The dipole moment μ_z of quartet BGe from energy bounds alone

BGe has a bond of 1.99 Å, with z pointing from B to Ge. Ĥ is the Coulomb Hamiltonian of 7 electrons (30 more are frozen) in 8 orbitals: 8σ² 9σ² 10σ¹ 4π² of Hartree–Fock (ROHF) in cc-pVTZ, and the 3 virtual combinations closest to the STO-3G space. Its rounded integrals define a finite-basis problem, not the continuum one. Energies are in mEh, with totals counted from E(ROHF) = −2099.964 Eh. The spin-averaged Fock levels are 8σ −673 (62% on Ge), 9σ −413 (72% on Ge), 10σ −154 (87% on B), 4π −140 (54% on Ge), 5π 197 (54% on B) and 11σ 478 (54% on Ge). Percentages are uncertified weights of orbitals on atoms and, below, of vectors in excitations i → a of the ROHF determinant (only the largest are listed).

ψ is the lowest of 352 ⁴A₂ states (in C₂v), and A is the dipole moment μ_z, Σqz over all charges q, about the centre of nuclear charge (in D). Operators are projected on these states. Enclose ⟨A⟩ in ψ from the concavity of the lowest energy of Ĥ + λA, using a sharp floor under the second level and these trial states, found anew at each λ in fixed orbitals: Ritz vectors in the Hartree–Fock determinant's Krylov spaces. Bounds are rounded outwards. Widths are taken from the printed bounds; other table entries, intermediate steps and diagnostics use unrounded values.

As exceptions, the worked example's bounds on ⟨A⟩, its δ, each λ* and ratios quoted in the text come from the printed numbers. The Ritz bound U is rounded up, and Temple's L down.

Shell by shell, ROHF gives −19.594 (frozen electrons) + 2×2.724 (8σ) − 2×0.787 (9σ) + 9.138 (10σ) + 2×3.451 (4π) ≈ 0.32. A's spectrum lies between A₋ = −23.8 and A₊ = 34.1. With ψ as a trial state, the lowest ⁴A₂ level of Ĥ + λ(A − 0.3) obeys E₀(λ) ≤ E₀(0) + λ(⟨A⟩ − 0.3). So ⟨A⟩ is enclosed by a Ritz bound U ≥ E₀(0) and Temple's L = E − σ²/(β − E) ≤ E₀(±λ), where E and σ are a trial state's mean energy and spread. β is the second level (at λ = 0, 66% 9σ → 10σ) rounded down, and is proved by an untimed Cholesky factorization after lifting the lowest state. λ is in mEh per D.

Krylov 6 (6 functions) has U = −56.83. At λ = 5, L = −57.266 − 11.008²/(95 + 57.266) ≈ −58.07, so ⟨A⟩ ≥ 0.3 + (−58.07 + 56.83)/5 ≈ 0.0. At λ = −5, L = −62.966 − 22.203²/(58 + 62.966) ≈ −67.05, so ⟨A⟩ ≤ 0.3 + (−56.83 + 67.05)/5 ≈ 2.4.
λ | E | σ | β | L | ⟨A⟩
−20 | −125.89 | 46.4 | −20 | −146.23 | ≤ 4.8
−10 | −76.15 | 28.6 | 34 | −83.60 | ≤ 3.0
−5 | −62.97 | 22.2 | 58 | −67.05 | ≤ 2.4
−2 | −58.47 | 18.6 | 71 | −61.15 | ≤ 2.5
−1 | −57.52 | 17.4 | 75 | −59.80 | ≤ 3.3
0 | −56.83 | 16.1 | 79 | −58.75 | –
1 | −56.41 | 14.9 | 82 | −58.01 | ≥ −0.9
2 | −56.25 | 13.7 | 86 | −57.57 | ≥ −0.1
5 | −57.27 | 11.0 | 95 | −58.07 | ≥ 0.0
10 | −63.78 | 11.0 | 102 | −64.51 | ≥ −0.5
20 | −93.86 | 20.7 | 81 | −96.32 | ≥ −1.7

Summed over excited states, the uncertified curvature −E₀″(0) is χ = 2×1.34²/136 (66% 9σ → 10σ) + 2×3.84²/251 (65% 4π → 5π) + 2×2.14²/439 (21% 8σ 10σ → 4π 5π) + 2×2.43²/465 (33% 9σ 10σ → 5π²) + … ≈ 0.269. If the uncertainty δ = U − L(0) = 1.92 and χ stayed constant, ±λ would give a width of 2δ/λ + χλ, which is least, 2.0, at λ* = √(3.84/0.269) ≈ 3.8. Of the actual 2.4, rounding aside, about 59% comes from curvature, 34% from the errors of L and the rest from the error of U. Upper bounds E cannot replace L: doing so at λ = ±0.2 would claim [0.827, 0.880], and miss the true 0.911.

For each trial space, trying round λ in a range set by λ*, the excitation gap and A's spread, and with the width in units of 0.592, the distance from ROHF's 0.319 to the uncertified true 0.911:
trial | dimension | ms each | δ | λ* | best λ tried | lower | upper | width
ROHF | 1 | <0.1 | 630 | 68 | 20, −10 | A₋ | A₊ | 98
Krylov 2 | 2 | 0.3 | 63 | 22 | ±10 | −7 | 15 | 37
Krylov 4 | 4 | 0.7 | 5.1 | 6.2 | ±5 | −0.6 | 3.4 | 6.8
Krylov 6 | 6 | 0.9 | 1.9 | 3.8 | ±5 | 0.0 | 2.4 | 4.1
Krylov 8 | 8 | 1 | 0.45 | 1.8 | ±2 | 0.45 | 1.46 | 1.7
Krylov 12 | 12 | 1 | 0.017 | 0.36 | ±0.5 | 0.81 | 1.02 | 0.35
Krylov 16 | 16 | 2 | 0.00014 | 0.032 | ±0.05 | 0.901 | 0.921 | 0.034

From Krylov 6 to Krylov 16, δ shrinks 14000-fold and the width 120-fold. The ROHF value, 0.31898, is first excluded by Krylov 8, and Krylov 16 proves that correlation in this space raises ⟨A⟩ by 0.582 to 0.603 D. ⟨A⟩ is positive, as Krylov 8 is the first to prove, so that the B end is the negative one. Of the uncertified shift, 0.592, changes of occupation (chiefly 8σ −0.025, 9σ −0.067, 4π −0.035, 5π +0.088 and 11σ +0.027) supply 0.394. The other 0.198 is off-diagonal, A_pq times the density matrix, with its largest terms from 9σ–10σ (2×3.78×0.0802 ≈ 0.61), 10σ–11σ (2×2.93×(−0.0379) ≈ −0.22) and 4π–5π (4×4.24×(−0.00734) ≈ −0.12).

Varying B–Ge, with new orbitals but λ kept near its best value above, Krylov 16 gives:
B–Ge | ROHF value | β − U | δ | λ | lower | upper
1.70 Å | −0.004 | 147 | 1.6×10⁻⁵ | ±0.02 | 0.4564 | 0.4623
1.99 Å | 0.32 | 136 | 0.00014 | ±0.05 | 0.901 | 0.921
2.30 Å | −0.07 | 122 | 0.00068 | ±0.05 | 0.616 | 0.661
2.70 Å | −1.18 | 95 | 0.0019 | ±0.1 | −0.539 | −0.458
3.20 Å | −1.29 | 73 | 0.0014 | ±0.1 | −1.180 | −1.114

So ⟨A⟩ is higher at 1.99 Å than at any other value shown, and it has opposite signs at 2.30 Å and 2.70 Å.